Boundary terms in a cluster bound for the t–J–V model on a chain with pentagons and four sites per cell at n = 1/2

Spin-½ electrons move on an infinite one-dimensional lattice with sites A, B, C and D in each cell, and the operators c are projected so that no site is doubly occupied. Each cell's bonds, with the far end's cell offset in brackets, are of three types:
  α: A–B
  β: B–C, A–C(1)
  γ: C–D, D–C(1)
Coordination numbers are 2 for A, B and D, and 4 for C.

  H = Σ_bonds [−t T_ij + V n_i n_j + J(S_i·S_j − (1/4) n_i n_j)],

with T_ij = Σ_σ (c†_iσ c_jσ + h.c.), n_i = n_i↑ + n_i↓ and S_i the spin at i. Here t = −1, V = 3 and J = 0.5. There are n = 1/2 electrons per site, or 2 per cell, and e is the ground-state energy per site.

Take the cluster A0 B0 C0 D0 A1 B1 C1 D1, with sites numbered 1 to 8 in that order. Sites are named by position, so B1 is site B of cell 1. Which equalities between the means of equivalent operators raise its lower bound on e most, once the weights of H's own terms are optimized?

Bounds are rounded outwards (lower ones down, upper ones up). Gaps and percentages come from the printed numbers.

Averaging a ground state over the lattice's symmetries keeps its energy and gives equivalent terms equal means. The equivalent sites are A ~ B. So if a cluster operator h has the same total coefficient, for each type of term, as one cell of H − μ Σ n_i, then 4e − 2μ = ⟨h⟩, which is at least the lowest level λ of h over all sectors of particle number and Sᶻ. Each bound has its own best μ, and a cluster's means refer to a mixture of the lowest states of h with the right density. The cluster has the bonds α 12 56, β 17 23 67, γ 34 47 78. Equal weights give
  h = 0.5(T_12 + T_56) + (2/3)(T_17 + T_23 + T_34 + T_47 + T_67 + T_78) + 0.25(S_1·S_2 + S_5·S_6) + 1.4375(n_1 n_2 + n_5 n_6) + (1/3)(S_1·S_7 + S_2·S_3 + S_3·S_4 + S_4·S_7 + S_6·S_7 + S_7·S_8) + (23/12)(n_1 n_7 + n_2 n_3 + n_3 n_4 + n_4 n_7 + n_6 n_7 + n_7 n_8) − μ[0.5(n_1 + n_2 + n_3 + n_4 + n_5 + n_6 + n_7 + n_8)],
and e ≥ −0.48941 at μ ≈ 0.78. The largest sector has 560 states. Some of the means that should agree are (uncertified)
  T_12 −0.768, T_56 −0.962;
  n_1 n_2 0.034, n_5 n_6 0.009;
  T_17 −0.332, T_23 −0.386, T_67 −0.163;
  S_1·S_7 −0.018, S_2·S_3 0.010, S_6·S_7 −0.005;
  T_34 −0.822, T_47 −0.286, T_78 −0.410;
  S_3·S_4 0.004, S_4·S_7 −0.015, S_7·S_8 −0.034;
  n_3 n_4 0.020, n_4 n_7 0.037, n_7 n_8 0.073;
  n_1 0.641, n_2 0.337, n_5 0.568, n_6 0.434;
  n_3 0.401, n_7 0.128;
  n_4 0.556, n_8 0.937.
The optimized weights, at μ = 1.23, round to
  h = 0.98 T_12 + 0.02 T_56 + 0.94 T_17 + 0.2 T_23 + 0.86 T_67 + 0.07 T_34 + 1.01 T_47 + 0.92 T_78 + 0.42 S_1·S_2 + 0.08 S_5·S_6 + 0.31 S_1·S_7 + 0.56 S_2·S_3 + 0.13 S_6·S_7 + 0.43 S_3·S_4 + 0.54 S_4·S_7 + 0.03 S_7·S_8 + 1.525 n_1 n_2 + 1.35 n_5 n_6 + 3.01 n_1 n_7 + 1.26 n_2 n_3 + 1.48 n_6 n_7 + 0.46 n_3 n_4 + 2.87 n_4 n_7 + 2.42 n_7 n_8 − 1.05 n_1 − 0.89 n_2 − 0.21 n_5 − 0.31 n_6 − 0.59 n_3 − 0.64 n_7 − 0.76 n_4 − 0.47 n_8.
With 0, 1, 2, … electrons the lowest levels are about 0.00, −2.68, −3.92, −4.050, −4.055, −4.057, −2.99, −0.97, 8.45. The proved minimum gives e ≥ [−4.05671 + 1.23 × 2]/4 ≥ −0.39918. A separate certificate, not shown, has less rounded coefficients, and its own minimum over all particle numbers gives −0.39870.

Upper bounds come from trial states. Uncorrelated sites, filled at random, have energy 115/128. A Fermi sea with one fixed spin direction on each site (a net spin of 0.25 per site) gives e ≤ −0.36296. Matrix-product states of bond dimension 16, 40 and 100 give e ≤ −0.38306, −0.38345 and −0.38355. A gap is the distance from a lower bound to −0.38355, relative to the energy 115/128 + 0.38355 ≈ 1.28199 gained over the uncorrelated sites.

If operators F and G are equivalent in the lattice, a multiple of F − G may be added to h, and the best one forces ⟨F⟩ = ⟨G⟩. We write S_ij = ½ c†_i σ c_j + h.c. (σ being the Pauli matrices). For the five types of operator whose means disagree most, among simple ones on up to three orbitals, imposing just the most violated relation gives
  T_68 − T_58, with mean 0.078: e ≥ −0.39815;
  n_5 T_68 − n_6 T_58, with mean 0.069: e ≥ −0.39759;
  S_6·S_58 − S_5·S_68, with mean 0.050: e ≥ −0.39769;
  n_6 n_8 − n_5 n_8, with mean 0.046: e ≥ −0.39738;
  n_2 n_4 n_8 − n_4 n_5 n_8, with mean 0.035: e ≥ −0.39736.
Each step below makes such trials and keeps the best, reoptimizing all coefficients. An arrow is a translation, and ~ another symmetry.
step | F | G | their sites | ⟨F⟩, ⟨G⟩ before | both after | lower bound | its rise as a share of the starting gap
1 | n_2 n_4 n_8 | n_4 n_5 n_8 | B0 D0 D1 ~ D0 A1 D1 | 0.377, 0.342 | 0.375 | −0.39736 | 8.8%
2 | n_5 T_68 | n_1 T_24 | A1 B1 D1 → A0 B0 D0 | 0.133, 0.061 | 0.098 | −0.39594 | 9.4%
3 | n_2 T_14 | n_6 T_58 | B0 A0 D0 → B1 A1 D1 | 0.102, 0.070 | 0.097 | −0.39575 | 1.3%
4 | n_5 T_26 | n_2 T_15 | A1 B0 B1 ~ B0 A0 A1 | −0.016, −0.031 | −0.023 | −0.39567 | 0.5%
5 | n_1 T_23 | n_2 T_17 | A0 B0 C0 ~ B0 A0 C1 | −0.049, −0.060 | −0.055 | −0.39536 | 2.0%
6 | n_6 T_24 | n_1 T_58 | B1 B0 D0 ~ A0 A1 D1 | 0.059, 0.045 | 0.054 | −0.39524 | 0.8%
7 | T_58 | T_14 | A1 D1 → A0 D0 | 0.112, 0.102 | 0.102 | −0.39514 | 0.7%
8 | S_8·S_67 | S_4·S_23 | D1 B1 C1 → D0 B0 C0 | 0.021, 0.012 | 0.020 | −0.39501 | 0.9%
9 | S_8·S_45 | S_4·S_28 | D1 D0 A1 ~ D0 B0 D1 | −0.049, −0.059 | −0.056 | −0.39490 | 0.7%
10 | S_2·S_47 | S_1·S_34 | B0 D0 C1 ~ A0 C0 D0 | −0.002, −0.014 | −0.006 | −0.39477 | 0.9%
11 | n_2 T_45 | n_5 T_28 | B0 D0 A1 ~ A1 B0 D1 | 0.048, 0.038 | 0.041 | −0.39472 | 0.3%
12 | S_4·S_5 | S_2·S_8 | D0 A1 ~ B0 D1 | −0.003, −0.017 | −0.011 | −0.39465 | 0.5%

Optimizing the weights of H's terms imposes 20 relations and gives −0.39870. Whole families add to that:
family | more relations | lower bound | share of that gap closed
+ n_k T_ij | 65 | −0.39421 | 30%
+ S_k·S_ij | 65 | −0.39498 | 25%
+ n_k S_i·S_j | 65 | −0.39552 | 21%
+ n_k n_i n_j | 20 | −0.39582 | 19%
+ n_i n_j | 8 | −0.39625 | 16%
+ T_ij | 8 | −0.39759 | 7.3%
+ S_i·S_j | 8 | −0.39843 | 1.8%
+ the families on up to two orbitals together | 24 | −0.39505 | 24%
The single families' largest mismatches at the optimized weights are n_5 T_68 0.129 against n_6 T_58 0.060; S_6·S_58 0.051 against S_5·S_68 0.0003; n_5 S_4·S_8 −0.256 against n_2 S_4·S_8 −0.282; n_2 n_4 n_8 0.377 against n_4 n_5 n_8 0.342; n_6 n_8 0.452 against n_5 n_8 0.406; T_68 0.138 against T_58 0.060; S_5·S_8 0.003 against S_6·S_8 −0.018.

Result: −0.39421 ≤ e ≤ −0.38355, a gap of 0.83%. The lower bound comes from adding the family n_k T_ij, by a separate certificate that is not shown. The best mean-field energy found, −0.36296, is too high by 0.02059 to 0.03125.